Onsager's bound for Ag²⁶⁺

In atomic units and in the continuum, 21 electrons around a fixed charge 47 have H = Σ (pᵢ²/2 − 47/rᵢ) + Σ 1/rᵢⱼ, with 210 pairs. Bound the lowest energy E.

Final and intermediate bounds are rounded outwards (lower ones down, upper ones up), with their coefficients rounded in the safe direction. Gaps and percentages come from the printed numbers.

1. Bare shells. The repulsion is positive and can be dropped. The levels −2209/(2n²), with 2n² places each, fill as 2, 8, 11, so E ≥ −(2209/2)·(2 + 8/4 + 11/9) = −103823/18 ≥ −5768.

2. Screened shells. Let v = δ/(e^(δr) − 1). Lowering the centrifugal 1/r² to v² + δv makes −47v solvable (Eckart), with levels −(47/n − nδ/2)²/2 for all ℓ < n. Once n²δ ≥ 94 a level counts as 0, which is higher. Their filled sum is at least
S = −(47 − δ/2)² − 4(47/2 − δ)² − (11/2)(47/3 − 3δ/2)² = −103823/18 + 987δ/2 − 133δ²/8.
A cloud with potential Q(1/r − v) turns p²/2 − 47/r into Q/47 of the screened operator plus 1 − Q/47 of the bare one, and each is filled separately.

3. One kernel for everything. The kernel w = 1/r − v has a positive Fourier transform (Mathieu's inequality), and w(0) = δ/2. So the w-energy of 21 unit charges and a central −Q, self-energies included, isn't negative: Σ 1/rᵢⱼ ≥ QΣ w(rᵢ) − (21 + Q²)δ/4. Here and below, the rows show the best Q from a scan of integers, and a few others.
Q = 10: E ≥ (10/47)S − (37/47)·5768 − (21/4 + 100/4)δ ≥ −5768 + 74.75δ − 3.538δ², at least −5374 for δ = 11.
Q = 15: E ≥ (15/47)S − (32/47)·5768 − (21/4 + 225/4)δ ≥ −5768 + 96δ − 5.306δ², at least −5334 for δ = 9.
Q = 21: E ≥ (21/47)S − (26/47)·5768 − (21/4 + 441/4)δ ≥ −5768 + 105δ − 7.429δ², at least −5397 for δ = 7.1.

4. Onsager's inequality. The kernel (1 − e^(−μr))/r < 1/r is positive definite, and completing its square about a potential u(r)/r with u(0) = 0 gives Σ 1/rᵢⱼ ≥ Σ u(rᵢ)/rᵢ − ½∫(u′² + u″²/μ²)dr − 21μ/2. For u = Q(1 − rv) the integral term is Q²(δ + δ³/(5μ²))(15 − π²)/36, and (15 − π²)/36 < 1/7. The best μ/δ is near (4Q²/735)^(1/3).
Q = 10, μ = 0.82δ: E ≥ (10/47)S − (37/47)·5768 − (100/7 + 100/(35·0.82²) + 21·0.82/2)δ ≥ −5768 + 77.85δ − 3.538δ², at least −5340 for δ = 11.
Q = 15, μ = 1.1δ: E ≥ (15/47)S − (32/47)·5768 − (225/7 + 225/(35·1.1²) + 21·1.1/2)δ ≥ −5768 + 108.4δ − 5.306δ², at least −5215 for δ = 10.
Q = 21, μ = 1.3δ: E ≥ (21/47)S − (26/47)·5768 − (441/7 + 441/(35·1.3²) + 21·1.3/2)δ ≥ −5768 + 136.3δ − 7.429δ², at least −5143 for δ = 9.2.
Q = 24, μ = 1.5δ: E ≥ (24/47)S − (23/47)·5768 − (576/7 + 576/(35·1.5²) + 21·1.5/2)δ ≥ −5768 + 146.6δ − 8.490δ², at least −5136 for δ = 8.6.

5. A trial state. For this bound, take the filling 1s² 2p⁶ 2s² 3d¹⁰ 3s¹, which needn't be the atom's own. Average over determinants and drop exchange. By Newton's theorem each pair repels by at most ⟨1/r⟩ of its later member, so each subshell sees a point charge Z* and can be hydrogenic. Within a nodeless one there is a further factor 1 − C(4n, 2n)/16ⁿ, at most 5/8 for 1s, 0.73 for 2p and 0.78 for 3d. Some combination of hydrogenic 1s, 2s and 3s is orthogonal to the 1s and 2s already chosen, and serves as 3s with energy at most −Z*²/18; likewise for 2s.
1s²: Z* = 47 − 5/16 = 46.6875, energy −2·46.6875²/2 ≤ −2179
2p⁶: Z* = 47 − 2 − 2.5·0.73 = 43.175, energy −6·43.175²/8 ≤ −1398
2s²: Z* = 47 − 8 − 0.5 = 38.5, energy −2·38.5²/8 ≤ −370
3d¹⁰: Z* = 47 − 10 − 4.5·0.78 = 33.49, energy −10·33.49²/18 ≤ −623
3s¹: Z* = 47 − 20 = 27, energy −27²/18 ≤ −40
The sum gives E ≤ −4610.

Result: −5136 ≤ E ≤ −4610. Relative to the trial state's total binding, 4610, the gaps are 25.1% (no repulsion), 15.7% (Onsager, one kernel) and 11.4% (Onsager). Screening with Q = 24 closes 54.6% of the first gap.

Uncertified slack: at Q = 24 and δ = 8.6 the true one-particle levels are 1s² −1006.0, 2s² −191.5, 2p⁶ −188.6, 3s² −59.0, 3p⁶ −56.8, 3d³ −52.0. They sum to about −4141, against (24/47)S − (23/47)·5768 ≈ −4229, so step 2 loses 88. A numerical mean field with exchange gives −4771, which is 161 below the trial bound. That leaves 277 of the gap 526 to Onsager's step and that estimate's own error.

Second case. Onsager's bound for W⁵³⁺. 21 electrons around a fixed charge 74 have H = Σ (pᵢ²/2 − 74/rᵢ) + Σ 1/rᵢⱼ, with 210 pairs.

1. Bare shells. The levels −2738/n², with 2n² places each, fill as 2, 8, 11, so E ≥ −2738·(2 + 8/4 + 11/9) = −128686/9 ≥ −14299.

2. Screened shells. Their filled sum is at least
S = −(74 − δ/2)² − 4(37 − δ)² − (11/2)(74/3 − 3δ/2)² = −128686/9 + 777δ − 133δ²/8.

3. Onsager's inequality. The kernel (1 − e^(−μr))/r < 1/r is positive definite, and completing its square about a potential u(r)/r with u(0) = 0 gives Σ 1/rᵢⱼ ≥ Σ u(rᵢ)/rᵢ − ½∫(u′² + u″²/μ²)dr − 21μ/2. The best μ/δ is near (4Q²/735)^(1/3).
Q = 10, μ = 0.82δ: E ≥ (5/37)S − (32/37)·14299 − (100/7 + 100/(35·0.82²) + 21·0.82/2)δ ≥ −14299 + 77.85δ − 2.247δ², at least −13625 for δ = 17.
Q = 15, μ = 1.1δ: E ≥ (15/74)S − (59/74)·14299 − (225/7 + 225/(35·1.1²) + 21·1.1/2)δ ≥ −14299 + 108.4δ − 3.370δ², at least −13428 for δ = 16.
Q = 21, μ = 1.3δ: E ≥ (21/74)S − (53/74)·14299 − (441/7 + 441/(35·1.3²) + 21·1.3/2)δ ≥ −14299 + 136.3δ − 4.718δ², at least −13316 for δ = 14.
Q = 23, μ = 1.4δ: E ≥ (23/74)S − (51/74)·14299 − (529/7 + 529/(35·1.4²) + 21·1.4/2)δ ≥ −14299 + 143.5δ − 5.168δ², at least −13303 for δ = 14.

4. A trial state.
1s²: Z* = 74 − 5/16 = 73.6875, energy −2·73.6875²/2 ≤ −5429
2p⁶: Z* = 74 − 2 − 2.5·0.73 = 70.175, energy −6·70.175²/8 ≤ −3693
2s²: Z* = 74 − 8 − 0.5 = 65.5, energy −2·65.5²/8 ≤ −1072
3d¹⁰: Z* = 74 − 10 − 4.5·0.78 = 60.49, energy −10·60.49²/18 ≤ −2032
3s¹: Z* = 74 − 20 = 54, energy −54²/18 = −162
The sum gives E ≤ −12388.

Result: −13303 ≤ E ≤ −12388. Relative to the trial state's total binding, 12388, the gaps are 15.4% (no repulsion) and 7.4% (Onsager). Screening with Q = 23 closes 52.1% of the first gap.

Uncertified slack: at Q = 23 and δ = 14 the true one-particle levels are 1s² −2584.6, 2s² −553.3, 2p⁶ −548.5, 3s² −205.2, 3p⁶ −201.6, 3d³ −194.0. They sum to about −11769, against (23/74)S − (51/74)·14299 ≈ −11931, so step 2 loses 162. A numerical mean field with exchange gives −12678, which is 290 below the trial bound. That leaves 463 of the gap 915 to Onsager's step and that estimate's own error.

Third case. Onsager's bound for Bk⁷⁶⁺. 21 electrons around a fixed charge 97 have H = Σ (pᵢ²/2 − 97/rᵢ) + Σ 1/rᵢⱼ, with 210 pairs.

1. Bare shells. The levels −9409/(2n²), with 2n² places each, fill as 2, 8, 11, so E ≥ −(9409/2)·(2 + 8/4 + 11/9) = −442223/18 ≥ −24568.

2. Screened shells. Their filled sum is at least
S = −(97 − δ/2)² − 4(97/2 − δ)² − (11/2)(97/3 − 3δ/2)² = −442223/18 + 2037δ/2 − 133δ²/8.

3. Onsager's inequality. The kernel (1 − e^(−μr))/r < 1/r is positive definite, and completing its square about a potential u(r)/r with u(0) = 0 gives Σ 1/rᵢⱼ ≥ Σ u(rᵢ)/rᵢ − ½∫(u′² + u″²/μ²)dr − 21μ/2. The best μ/δ is near (4Q²/735)^(1/3).
Q = 10, μ = 0.82δ: E ≥ (10/97)S − (87/97)·24568 − (100/7 + 100/(35·0.82²) + 21·0.82/2)δ ≥ −24568 + 77.85δ − 1.714δ², at least −23685 for δ = 23.
Q = 15, μ = 1.1δ: E ≥ (15/97)S − (82/97)·24568 − (225/7 + 225/(35·1.1²) + 21·1.1/2)δ ≥ −24568 + 108.4δ − 2.571δ², at least −23426 for δ = 21.
Q = 21, μ = 1.3δ: E ≥ (21/97)S − (76/97)·24568 − (441/7 + 441/(35·1.3²) + 21·1.3/2)δ ≥ −24568 + 136.3δ − 3.600δ², at least −23278 for δ = 19.
Q = 24, μ = 1.5δ: E ≥ (24/97)S − (73/97)·24568 − (576/7 + 576/(35·1.5²) + 21·1.5/2)δ ≥ −24568 + 146.6δ − 4.114δ², at least −23263 for δ = 18.

4. A trial state.
1s²: Z* = 97 − 5/16 = 96.6875, energy −2·96.6875²/2 ≤ −9348
2p⁶: Z* = 97 − 2 − 2.5·0.73 = 93.175, energy −6·93.175²/8 ≤ −6511
2s²: Z* = 97 − 8 − 0.5 = 88.5, energy −2·88.5²/8 ≤ −1958
3d¹⁰: Z* = 97 − 10 − 4.5·0.78 = 83.49, energy −10·83.49²/18 ≤ −3872
3s¹: Z* = 97 − 20 = 77, energy −77²/18 ≤ −329
The sum gives E ≤ −22018.

Result: −23263 ≤ E ≤ −22018. Relative to the trial state's total binding, 22018, the gaps are 11.6% (no repulsion) and 5.7% (Onsager). Screening with Q = 24 closes 51.2% of the first gap.

Uncertified slack: at Q = 24 and δ = 18 the true one-particle levels are 1s² −4498.5, 2s² −999.3, 2p⁶ −993.0, 3s² −388.1, 3p⁶ −383.2, 3d³ −373.1. They sum to about −21148, against (24/97)S − (73/97)·24568 ≈ −21365, so step 2 loses 217. A numerical mean field with exchange gives −22416, which is 398 below the trial bound. That leaves 630 of the gap 1245 to Onsager's step and that estimate's own error.